A ground-state bootstrap for the self-dual ANNNI chain

Each site n ∈ ℤ has a spin ½, with Pauli matrices Xₙ, Yₙ, Zₙ, and

H = Σₙ [−XₙXₙ₊₁ − Zₙ + 2 (ZₙZₙ₊₁ + XₙXₙ₊₂)].

Without a trial state, bound ⟨XₙXₙ₊₂⟩ and the energy per site, e, in every translation-invariant ground state.

Bounds are rounded outwards (lower ones down, upper ones up). Widths and percentages come from the printed bounds.

A ground state is stationary and no local operator A can lower its energy, so ⟨[H, A]⟩ = 0 and ⟨A†[H, A]⟩ ≥ 0. Here

[H, Xₙ] = 2i(−Yₙ + 2Zₙ₋₁Yₙ + 2YₙZₙ₊₁),
[H, Yₙ] = 2i(Xₙ − Xₙ₋₁Zₙ − 2Zₙ₋₁Xₙ − 2XₙZₙ₊₁ − ZₙXₙ₊₁ + 2Xₙ₋₂Zₙ + 2ZₙXₙ₊₂),
[H, Zₙ] = 2i(Xₙ₋₁Yₙ + YₙXₙ₊₁ − 2Xₙ₋₂Yₙ − 2YₙXₙ₊₂).

A semidefinite program over locally translation-invariant density matrices on four spins gives only ⟨XₙXₙ₊₂⟩ ≤ 1. Each line adds one equation, or the real part of one inequality, rescaled and with its strings translated to the origin. It was picked for its gain and brevity, from up to 12 violated ones tried at that step. Its value at the previous optimum and the program's new bound follow. Any last steps that gained almost nothing are left out.
- A = Z₁Z₂: ⟨X₁X₂ − 4X₁X₃⟩ ≥ 0 (was −4.00), and now ⟨XₙXₙ₊₂⟩ ≤ 0.143.
- A = 2X₁ − 2iY₁Z₂ − iZ₁Y₂: ⟨17Z₁ − 14X₁X₂ + 8Y₁Y₂ − 36Z₁Z₂ − 32X₁X₃ − 16Z₁Z₃ − 16X₁X₄⟩ ≥ 16 (was −13.76), and now ⟨XₙXₙ₊₂⟩ ≤ 0.135.
- A = Y₁Y₂ − 3Z₁Z₂: ⟨Z₁ − 2X₁X₂ − 2Z₁Z₂ − 34X₁X₃ − 12X₁X₄⟩ ≥ 0 (was −1.29), and now ⟨XₙXₙ₊₂⟩ ≤ 0.127.

Starting afresh from e ≤ 3.785:
- A = X₁X₂ + iY₁X₂ − 2Y₁Y₂: ⟨16Z₁ + 5X₁X₂ − 15Z₁Z₂ − 18X₁X₃ − 8Z₁Z₃ − 2X₁X₂Z₃ + 4X₁Z₂X₃ + 6Z₁Z₂Z₃ + 4X₁X₃Z₄⟩ ≥ 3 (was −45.53), and now e ≤ 0.912.
- A = Y₁ + 2Y₂ + 2iZ₁X₂: ⟨17Z₁ + 34X₁X₂ − 16Y₁Y₂ − 40Z₁Z₂ − 40X₁X₃ − 16Z₁Z₃ + 8X₁X₄⟩ ≥ 20 (was −29.59), and now e ≤ 0.278.
- A = 2X₁X₂ + 2Y₁Y₂ − Z₁Z₂: ⟨3X₁X₂ + 16Z₁Z₂ + 16X₁X₃ − 16Z₁Z₃ + 8X₁X₄⟩ ≤ 0 (was 21.82), and now e ≤ −0.196.
The short conditions tried left ⟨XₙXₙ₊₂⟩ ≥ −1 almost or wholly unchanged.

The state may be averaged over complex conjugation and over the Pauli strings that commute with H, which settles many equations. With the remaining ones that fit the window (for single strings A within it), and the inequalities of all A on k adjacent spins, the bounds are as follows. Widths are those of e, relative to the estimate |e| ≈ 2.38446 from the trial state below.

spins | k | equations | ⟨XₙXₙ₊₂⟩ | e | width / |e| | time
3 | 1 | 0 | −0.999 to 0.334 | −2.890 to −0.124 | 116% | 0.07 s
4 | 2 | 2 | −0.984 to 0.075 | −2.889 to −0.813 | 87% | 0.09 s
5 | 3 | 12 | −0.869 to −0.047 | −2.530 to −1.377 | 48% | 0.5 s
6 | 3 | 56 | −0.848 to −0.090 | −2.4945 to −1.394 | 46% | 6 s

A matrix-product state of bond dimension 32 has ⟨XₙXₙ₊₂⟩ = −0.5338 and proves e ≤ −2.38446. On six spins:

conditions | ⟨XₙXₙ₊₂⟩
equations only | −0.914 to 0.884
equations, k = 1 | −0.914 to 0.286
equations, k = 2 | −0.914 to 0.008
equations, k = 3 | −0.848 to −0.090
e ≤ −2.38446 only | −0.884 to −0.233
equations, k = 3, e ≤ −2.38446 | −0.819 to −0.283

On six spins positivity alone gives e ≥ −2.5028, and commutators raise that to −2.4945, closing about 7% of its gap to −2.38446. Without a trial state, the best bounds are −0.848 ≤ ⟨XₙXₙ₊₂⟩ ≤ −0.090 and −2.4945 ≤ e ≤ −1.394. They come from the first table's row for six spins. The programs' certificates are not printed.